A ladder of bounds on the lowest ¹Σ⁺, ³Σ⁺ and ³Π levels of Li₂He₂⁸⁺ (line with spacings R, 2R/3 and R, R = 1 bohr)

Two electrons move in the continuum around fixed nuclei: Li(1), He(1), Li(2) and He(2) lie on a line in that order, with spacings R, 2R/3 and R, where R = 1. In atomic units Ĥ = h₁ + h₂ + 1/r₁₂, with h = −∇²/2 − 3/r_Li(1) − 2/r_He(1) − 3/r_Li(2) − 2/r_He(2). Energies omit the nuclear repulsion, 6/0.6667 + 2·6/1 + 4/1.6667 + 9/1.6667 + 6/2.6667 ≈ 31.05. The point group is C∞v, of whose rotations about the z axis only multiples of 45° are used to sort the states. In each of the sectors ¹Σ⁺ (totally symmetric), ³Σ⁺ and ³Π (transforming like x), the levels are E₀ ≤ E₁ ≤ …, with each multiplet counted once. Enclose E₀.

Bounds are rounded outwards (lower ones and ρ down, upper ones up). Percentage gaps come from the printed numbers.

The simplest bound unites the centres. With the hydrogen-like g_A = −∇²/2 − 10/r_A, h = (3/10)g_Li(1) + (1/5)g_He(1) + (3/10)g_Li(2) + (1/5)g_He(2), so dropping the repulsion and filling each g's shells gives at least −100 for singlets (1s²) and −62.5 for triplets (1s 2s). The states of h below −2.35 are counted by the eigenvalues above 1 of its Birman–Schwinger kernel. Expanding that in 2024 Sturmians, with a bound on the rest, shows that eigenvalue number 29 is at most 0.987, so there are only 28: 10×σ + 5×π + 3×δ + φ. Gaussian orbitals |i⟩ approximate those, and 3×π + 5×σ + δ more allow for correlation. Bounds on their residuals prove h ≥ Σ eᵢ|i⟩⟨i| − 2.35(1 − P), where P projects on all 41. These are the main ones used below, with their radius about the centre of charge, their mean inverse distance from each kind of centre (which shows where they sit) and their e:

orbital | √⟨r²⟩ | ⟨1/r_Li(1)⟩ | ⟨1/r_He(1)⟩ | ⟨1/r_Li(2)⟩ | ⟨1/r_He(2)⟩ | e
1σ | 0.617 | 0.74 | 1.95 | 2.82 | 0.87 | −11.580
2σ | 1.14 | 2.44 | 1.29 | 1.04 | 0.54 | −9.359
3σ | 1.19 | 1.27 | 1.48 | 1.21 | 1.30 | −7.573
1π | 1.09 | 0.71 | 1.13 | 1.12 | 0.67 | −6.094
4σ | 1.4 | 0.85 | 1.11 | 1.45 | 1.57 | −6.088
2π | 1.5 | 0.83 | 0.81 | 0.80 | 0.65 | −4.701
3π | 2.0 | 0.57 | 0.70 | 0.70 | 0.63 | −3.624

¹Σ⁺ has 15·16/2 (σ⊗σ) + 8·9/2 (π⊗π) + 4·5/2 (δ⊗δ) + 1·2/2 (φ⊗φ) = 167 configurations. ³Σ⁺ has 15·14/2 (σ⊗σ) + 8·7/2 (π⊗π) + 4·3/2 (δ⊗δ) = 139 configurations. ³Π has 15·8 (σ⊗π) + 8·4 (π⊗δ) + 4·1 (δ⊗φ) = 156 configurations. Without repulsion a configuration has its bare energy, the sum of its e. A state with an electron outside P is only known to lie above −11.580 − 2.35 = −13.930, a ceiling on every bound from these orbitals. Bazley's projection restores part of the repulsion: by Cauchy–Schwarz, 1/r₁₂ is at least the operator that is (Q r₁₂ Q)⁻¹ on a set Q of configurations and 0 elsewhere, so that replacement lowers every level.

Alone in Q, a configuration is lifted by 1/⟨r₁₂⟩, which is less than its true ⟨1/r₁₂⟩, while the others stay at their bare energies. The lowest few are:

sector | configuration | bare | ⟨r₁₂⟩ | bare + 1/⟨r₁₂⟩ | ⟨1/r₁₂⟩
¹Σ⁺ | (1σ)² | −11.580 − 11.580 = −23.160 | 0.7294 | −21.79 | 1.86
¹Σ⁺ | 1σ 2σ | −11.580 − 9.359 = −20.939 | 1.218 | −20.12 | 1.14
¹Σ⁺ | 1σ 3σ | −11.580 − 7.573 = −19.153 | 1.115 | −18.26 | 1.31
¹Σ⁺ | (2σ)² | −9.359 − 9.359 = −18.718 | 1.005 | −17.72 | 1.51
³Σ⁺ | 1σ 2σ | −11.580 − 9.359 = −20.939 | 1.432 | −20.24 | 0.798
³Σ⁺ | 1σ 3σ | −11.580 − 7.573 = −19.153 | 1.254 | −18.36 | 0.942
³Σ⁺ | 1σ 4σ | −11.580 − 6.088 = −17.668 | 1.319 | −16.91 | 0.904
³Σ⁺ | 2σ 3σ | −9.359 − 7.573 = −16.932 | 1.770 | −16.37 | 0.722
³Π | 1σ 1π | −11.580 − 6.094 = −17.674 | 1.210 | −16.85 | 0.970
³Π | 1σ 2π | −11.580 − 4.701 = −16.281 | 1.542 | −15.63 | 0.759
³Π | 2σ 1π | −9.359 − 6.094 = −15.453 | 1.509 | −14.79 | 0.772
³Π | 1σ 3π | −11.580 − 3.624 = −15.204 | 1.894 | −14.68 | 0.653

With Q made of all configurations of the lowest orbitals (32 s in all), each sector's first two levels are bounded as follows:

orbitals | size of Q in ¹Σ⁺ | E₀ ≥ | E₁ ≥ | size of Q in ³Σ⁺ | E₀ ≥ | E₁ ≥ | size of Q in ³Π | E₀ ≥ | E₁ ≥
1 | 1 | −21.789 | −20.939 | 0 | −20.939 | −19.153 | 0 | −17.674 | −16.281
2 | 3 | −21.758 | −20.057 | 1 | −20.241 | −19.153 | 0 | −17.674 | −16.281
3 | 6 | −21.731 | −20.032 | 3 | −20.207 | −18.336 | 0 | −17.674 | −16.281
5 | 7 | −21.719 | −20.032 | 3 | −20.207 | −18.336 | 3 | −16.845 | −16.281
7 | 16 | −21.669 | −19.982 | 10 | −20.191 | −18.306 | 5 | −16.835 | −16.281
12 | 25 | −21.665 | −19.975 | 16 | −20.188 | −18.303 | 14 | −16.820 | −15.621
18 | 47 | −21.646 | −19.968 | 34 | −20.185 | −18.283 | 36 | −16.795 | −15.611
28 | 77 | −21.642 | −19.964 | 58 | −20.183 | −18.277 | 68 | −16.791 | −15.589
34 | 113 | −21.611 | −19.955 | 90 | −20.177 | −18.262 | 108 | −16.770 | −15.584
41 | 167 | −21.558 | −19.926 | 139 | −20.173 | −18.249 | 156 | −16.756 | −15.565

For a normalized ψ of K symmetrized correlated Gaussians, λ = ⟨Ĥ⟩ is an upper bound and r = (Ĥ − λ)ψ is the residual. If λ < ρ ≤ E₁, then (Ĥ − E₀)(Ĥ − ρ) ≥ 0, which gives Temple's E₀ ≥ λ − ‖r‖²/(ρ − λ). Even with half its kinetic energy, h is certified to stay above −17.8. So with T the electrons' kinetic energy and any s > 0, Ĥ + c ≥ (T + s)/2 for c = 35.6 + s/2. Dividing the product by Ĥ + c discounts the residual's short wavelengths, and gives the weighted bound E₀ ≥ λ − μ(ρ + c)/(ρ − λ) for a certified μ ≥ 2⟨r|(T + s)⁻¹|r⟩. Both norms are rounded up far enough to cover the rounding of λ.

¹Σ⁺ has ρ = −19.926, s = 5 and c = 38.1:

K | λ | ‖r‖² | μ | Temple's bound | weighted bound | seconds
4 | −21.127 | 39.6 | 0.505 | −54.1 | −28.769 | 0.08
8 | −21.308 | 28.6 | 0.230 | −42.1 | −24.333 | 0.2
16 | −21.388 | 19.0 | 0.0961 | −34.4 | −22.583 | 0.3
32 | −21.425 | 10.2 | 0.0219 | −28.23 | −21.691 | 0.8
64 | −21.4332 | 5.92 | 0.00422 | −25.37 | −21.4841 | 2.0
128 | −21.43459 | 2.03 | 0.000455 | −22.79 | −21.44008 | 6.3
256 | −21.434742 | 0.934 | 4.10×10⁻⁵ | −22.054 | −21.435236 | 24

In the last row ρ − λ = 1.508742, so the weighted bound subtracts 4.10×10⁻⁵·18.174/1.508742 ≤ 0.000494.

³Σ⁺ has ρ = −18.249, s = 5 and c = 38.1:

K | λ | ‖r‖² | μ | Temple's bound | weighted bound | seconds
4 | −19.734 | 47.1 | 0.679 | −51.5 | −28.811 | 0.05
8 | −19.999 | 33.5 | 0.248 | −39.2 | −22.813 | 0.1
16 | −20.099 | 23.8 | 0.0922 | −33.0 | −21.089 | 0.3
32 | −20.134 | 13.7 | 0.0207 | −27.41 | −20.352 | 0.6
64 | −20.1425 | 5.42 | 0.00314 | −23.01 | −20.1755 | 2.1
128 | −20.14364 | 2.56 | 0.000369 | −21.50 | −20.14751 | 6.3
256 | −20.143759 | 0.929 | 3.71×10⁻⁵ | −20.635 | −20.144148 | 23

In the last row ρ − λ = 1.894759, so the weighted bound subtracts 3.71×10⁻⁵·19.851/1.894759 ≤ 0.000389.

³Π has ρ = −15.565, s = 10 and c = 40.6 (its Gaussians also reach ³Φ, which Bazley's bound puts above −13.930):

K | λ | ‖r‖² | μ | Temple's bound | weighted bound | seconds
4 | −16.490 | 19.4 | 0.245 | −37.5 | −23.121 | 0.09
8 | −16.643 | 16.4 | 0.128 | −31.9 | −19.616 | 0.2
16 | −16.702 | 9.88 | 0.0445 | −25.40 | −17.682 | 0.5
32 | −16.722 | 6.81 | 0.0120 | −22.61 | −16.982 | 1.2
64 | −16.7272 | 3.21 | 0.00259 | −19.49 | −16.7830 | 3.2
128 | −16.72818 | 1.35 | 0.000429 | −17.89 | −16.73742 | 12
256 | −16.72833 | 0.539 | 9.57×10⁻⁵ | −17.192 | −16.73039 | 39

In the last row ρ − λ = 1.16333, so the weighted bound subtracts 9.57×10⁻⁵·25.035/1.16333 ≤ 0.00206.

Here are the lower bounds together. In brackets is each one's gap to the best upper bound, relative to the ionization energy (the ion's ground energy, from a separate trial function, less this level's upper bound: −11.566 + 21.434 = 9.868 for ¹Σ⁺, −11.566 + 20.143 = 8.577 for ³Σ⁺, −11.566 + 16.728 = 5.162 for ³Π).

method | ¹Σ⁺ | ³Σ⁺ | ³Π
united centres | −100 (796%) | −62.5 (494%) | −62.5 (887%)
bare | −23.160 (17%) | −20.939 (9.3%) | −17.674 (18%)
Bazley, one configuration | −21.789 (3.6%) | −20.241 (1.1%) | −16.848 (2.3%)
Bazley, 41 orbitals | −21.558 (1.2%) | −20.173 (0.34%) | −16.756 (0.54%)
Temple | −22.054 (6.3%) | −20.635 (5.7%) | −17.192 (9.0%)
weighted | −21.435236 (0.0050%) | −20.144148 (0.0045%) | −16.73039 (0.040%)
E₀ ∈ | [−21.435236, −21.434742] | [−20.144148, −20.143759] | [−16.73039, −16.72833]

³Σ⁺ − ¹Σ⁺ is in [1.290594, 1.291477], and the first row whose bound on ³Σ⁺ proves that order is "bare". ³Π − ¹Σ⁺ is in [4.704352, 4.706906], and the first row whose bound on ³Π proves that order is "bare". Adding 31.05 for the centres puts ¹Σ⁺ above 9.614, at least 18.614 above separated ground-state Li²⁺ + Li²⁺ + He²⁺ + He²⁺ (−9/2 − 9/2 = −9). Adding 31.05 for the centres puts ³Σ⁺ above 10.905, at least 19.905 above separated ground-state Li²⁺ + Li²⁺ + He²⁺ + He²⁺. The lowest triplet is ³Σ⁺, as the same methods give ³Π ≥ −16.73039, ³Δ ≥ −14.766 and at least −13.930 in every other sector. The last trial functions have these means, which are not bounds (Σ runs over the electrons, and equivalent centres are averaged):

state | kinetic energy | r₁₂ | 1/r₁₂ | Σ1/r_Li(1) | Σ1/r_He(1) | Σ1/r_Li(2) | Σ1/r_He(2)
¹Σ⁺ | 8.282 | 0.877 | 1.537 | 1.694 | 3.841 | 5.039 | 1.688
³Σ⁺ | 9.457 | 1.50 | 0.748 | 3.322 | 3.080 | 3.803 | 1.408
³Π | 7.188 | 1.31 | 0.894 | 1.472 | 2.990 | 3.797 | 1.512